Dicke model of 4 + 2 + 2 qubits with a direct dipole coupling

Qubits with Pauli matrices X, Y, Z form groups of N = 4, 2 and 2, and Σₛ sums over group s. They couple to an untruncated mode through q = a + a† and yₛ = ΣₛXᵢ/√Nₛ. In units of a's quantum,
H = a†a + 0.125Σ₁Zᵢ + 0.5Σ₂Zᵢ + 2Σ₃Zᵢ + 0.4qy₁ + 0.5qy₂ + 0.25qy₃ + 0.5y₁y₂.
Enclose the ground energy E over all spin sectors, and ⟨q²⟩.

Bounds are rounded outwards (lower ones down, upper ones up), and product states' energies are rounded up. Gaps come from the printed numbers.

With |A|² = A†A, a†a = |a − a†|²/4 + q²/4 − 1/2, so the commuting coordinates x = (q, y₁, y₂, y₃) have the potential xᵀKx/4, with K = [1, 0.8, 1, 0.5; 0.8, 0, 1, 0; 1, 1, 0, 0; 0.5, 0, 0, 0]. The qubits' splittings are Δ = 0.25, 1, 4. If each group were an oscillator (Holstein–Primakoff), the squared frequencies would be the eigenvalues of diag(1, 0.25, 1, 4)(K + diag(0, 0.25, 1, 4)), so z⁴ − 18.0625z³ + 31.715z² + 5.6325z + 0.0275 = 0 and z ≈ −0.158, −0.00502, 2.16, 16.1. A negative root means that ⟨X⟩ = 0 is unstable at large N, so there is no estimate. A product state with ⟨X⟩ = 0.944, −0.676, 0.052, and each mode in its best Gaussian state, gives E ≤ −5.886. Ritz's method on 585 permutation-symmetric states about ⟨X⟩ = 0 gives E ≤ −6.026, a gain of C ≈ 0.140.

From below, subtract |A|²/4 for one operator A on each mode and each qubit, as if the ground state were a Gaussian in x.
For a: A = (a − a†) + 0.867q + 0.617y₁ + 0.618y₂ + 0.104y₃. Its commutator leaves (0.867 − 1)/2 = −0.0665.
For a qubit of group 1: A = −icY + 0.86(X − y₁/√4) + (0.119q + 0.169y₁ + 0.156y₂ − 0.003y₃)/√4. Its own X has the weight 0.86 + (0.169 − 0.86)/4 = 0.68725, so c = 0.25/0.68725 ≈ 0.36377 makes the commutator supply 0.125Z. In the sum over the group, Σ(X − y/√N)² = N − y² and its cross terms cancel, so the group costs 4(c² + 0.86²)/4 ≤ 0.872.
For a qubit of group 2: A = −icY + 1.214(X − y₂/√2) + (0.437q + 0.573y₁ + 1.032y₂ − 0.01y₃)/√2. Its own X has the weight 1.214 + (1.032 − 1.214)/2 = 1.123, so c = 1/1.123 ≈ 0.89047, and the cost is 2(c² + 1.214²)/4 ≤ 1.134.
For a qubit of group 3: A = −icY + 2.01(X − y₃/√2) + (0.206q − 0.029y₁ − 0.027y₂ + 2.006y₃)/√2. Its own X has the weight 2.01 + (2.006 − 2.01)/2 = 2.008, so c = 4/2.008 ≈ 1.9920, and the cost is 2(c² + 2.01²)/4 ≤ 4.005.
Let W's rows be the linear forms in x that end each A. What is left of K is
K + diag(0, 0.86², 1.214², 2.01²) − WᵀW = [0.000745, 0.000523, 0.000208, 0.001323; 0.000523, 0.00118, 0.000211, 0.000243; 0.000208, 0.000211, 0.001783, 0.000678; 0.001323, 0.000243, 0.000678, 0.005139].
That is positive semidefinite, with the nonzero pivots 7.5e-4, 8.1e-4, 0.0017, 0.0021, so E ≥ −0.0665 − 0.872 − 1.134 − 4.005 = −6.0775.

With more digits, and with parts of W left out:
restriction | lower bound | gap/C | time
no x in the mode's A (adiabatic) | −6.428 | 2.9 | 20 ms
W diagonal | −7.087 | 7.6 | 20 ms
no q in the qubits' A | −6.230 | 1.5 | 20 ms
no y in the mode's A | −6.265 | 1.7 | 20 ms
no restriction | −6.074 | 0.34 | 20 ms

Re-optimized squares give H + 0.05q² ≥ −5.979 and H − 0.05q² ≥ −6.32. Subtracting E ≤ −6.026 and dividing shows 0.94 ≤ ⟨q²⟩ ≤ 5.88 in the ground state, where a's vacuum has 1.

With one thing changed, and C taken afresh in each row:
change | product state's ⟨X⟩ | its energy | oscillator estimate | E | gap/C
mode–qubit couplings × 0.25 | 0.915, −0.788, 0.002 | −5.838 | unstable | [−5.902, −5.867] | 1.2
× 0.5 | 0.92, −0.777, 0.008 | −5.845 | unstable | [−5.924, −5.886] | 0.93
× 0.75 | 0.93, −0.752, 0.022 | −5.858 | unstable | [−5.968, −5.926] | 0.62
× 1.5 | 0.994, 0.969, 0.555 | −8.591 | unstable | [−8.679, −8.618] | 2.3
× 2 | 0.999, 0.993, 0.783 | −13.873 | unstable | [−13.932, −13.888] | 2.9
each N × 4 | 0.944, −0.676, 0.052 | −23.545 | unstable | [−23.723, −23.649] | 0.71
each N × 20 | 0.944, −0.676, 0.052 | −117.726 | unstable | [−117.901, −117.823] | 0.80